The best shape of cluster for the periodic Anderson model on the face-centred cubic lattice at n = 13/5

Spin-½ electrons move on an infinite three-dimensional lattice. Each site i also has a second orbital, labelled i′. The bond vectors, in the lattice basis, are (1,0,0), (0,1,0), (0,0,1), (1,0,−1), (1,−1,0), (0,1,−1). Each site has twelve bonds.

  H = −Σ_bonds t T_ij + Σ_sites [U₂ d_i′ + ε′ n_i′ − v T_ii′],

with T_ij = Σ_σ (c†_iσ c_jσ + h.c.), n_i = n_i↑ + n_i↓ and d_i = n_i↑ n_i↓. Here t = 1, U₂ = 4, ε′ = −1 and v = 2. There are n = 13/5 electrons per site, and e is the ground-state energy per site.

Which of these clusters of four sites gives the highest lower bound on e? Sites are named by position, so 100 is the site at (1,0,0).
  (a) 010 011 012 101
  (b) 010 011 100 101
  (c) 010 011 100 110
  (d) 000 001 010 100

Bounds are rounded outwards (lower ones down, upper ones up). Gaps come from the printed numbers.

Averaging a ground state over the lattice's symmetries keeps its energy and gives equivalent terms equal means. So if a cluster operator h has the same total coefficient, for each type of term, as one cell of H − μ Σ (n_i + n_i′), then e − 2.6μ = ⟨h⟩, which is at least the lowest level λ of h over all sectors of particle number and Sᶻ. Each bound has its own best μ, and a cluster's means refer to a mixture of the lowest states of h with the right density. A cell has six bonds, so with the sites numbered as listed, equal weights are:
cluster | bonds | shape | weight of a bond | of a site
(a) | 12 23 24 | star | 2 | 1/4
(b) | 12 13 24 34 | 4-ring | 3/2 | 1/4
(c) | 12 13 14 24 34 | two triangles | 6/5 | 1/4
(d) | 12 13 14 23 24 34 | complete graph | 1 | 1/4

Upper bounds come from trial states. Uncorrelated sites, filled at random so as to minimize just the on-site terms, have energy about −2.8788. A Hartree–Fock state (local spins up to 0.23 per orbital, a net spin of 0.23 per site) gives e ≤ −3.9126. Separate rods holding 5/12 of the bonds, in matrix-product states of bond dimension 50, give e ≤ −3.5395. A gap is the distance from a lower bound to −3.9126, relative to the energy −2.8788 + 3.9126 = 1.0338 gained over the uncorrelated sites.

Each bound is at its best μ. N lists the particle numbers in one optimal mixture, with uncertified probabilities.
cluster | equal weights | optimized weights | gap | N | seconds
(a) | −8.3776 | −7.5359 | 350% | 7 (0.041), 8 (0.072), 9 (0.106), 10 (0.005), 11 (0.774), others (0.002) | 23
(b) | −7.5735 | −7.5735 | 354% | 10 (0.60), 11 (0.40) | 2
(c) | −6.6119 | −6.4047 | 241% | 10 (0.60), 11 (0.40) | 4
(d) | −5.6220 | −5.6220 | 165% | 10 (0.80), 12 (0.20) | 3

Cluster (d) is best either way. Reweighting helps (a) most, by 0.8417.

The weights of (c), at μ = 3.45, round to
  h = −0.86(T_11′ + T_44′)/2 − 1.14(T_22′ + T_33′)/2 − 4.58(T_12 + T_13 + T_24 + T_34)/4 − 1.42 T_14 + 1.98(d_1′ + d_4′)/2 + 2.02(d_2′ + d_3′)/2 − 1.77(n_1′ + n_4′)/2 − 2.68(n_2′ + n_3′)/2 − 2.3(n_1 + n_4)/2 − 1.15(n_2 + n_3)/2.
With 0, 1, 2, … electrons the lowest levels are about 0.00, −4.14, −8.29, −9.93, −11.45, −12.50, −13.52, −14.42, −15.10, −15.365, −15.377, −15.373, −15.26, −14.69, −14.07, −12.93, −11.80. The proved minimum gives e ≥ −15.3774 + 3.45 × 2.6 = −6.4074. A separate certificate, not shown, has less rounded coefficients, and its own minimum over all particle numbers gives −6.4047.

For (d) the weights, at μ = 5.29, round to
  h = −2(T_11′ + T_22′ + T_33′ + T_44′)/4 − 6(T_12 + T_13 + T_14 + T_23 + T_24 + T_34)/6 + 4(d_1′ + d_2′ + d_3′ + d_4′)/4 − 6.29(n_1′ + n_2′ + n_3′ + n_4′)/4 − 5.29(n_1 + n_2 + n_3 + n_4)/4.
The levels are about 0.00, −4.41, −8.82, −10.56, −12.31, −14.05, −15.61, −16.74, −17.88, −18.71, −19.376, −19.375, −19.374, −19.364, −19.30, −19.23, −19.16. The proved minimum gives e ≥ −19.3764 + 5.29 × 2.6 = −5.6224. A separate certificate with less rounded coefficients gives −5.6220.

The gap 1.7094 of (d) splits among the terms of H by the difference of their uncertified means:
term | coefficient per site | mean in the bound | in the best trial state | part of the gap
T_ii′ | −2 | 1.278 | 1.213 | 0.130
T_ij | −6 | 0.641 | 0.271 | 2.220
d_i′ | 4 | 0.585 | 0.353 | −0.928
n_i′ | −1 | 1.561 | 1.274 | 0.287

Two shapes can share H, each adding its own λ. Pairing (d) with (c) gains nothing at this precision. No other pair was tried.

Result: −5.6220 ≤ e ≤ −3.9126, a gap of 165%. The lower bound comes from the separate certificate for cluster (d).

With U₂ set to zero, the optimized bounds become (a) −9.6623, (b) −9.5558, (c) −9.1878 and (d) −8.5822, so the lead is unchanged.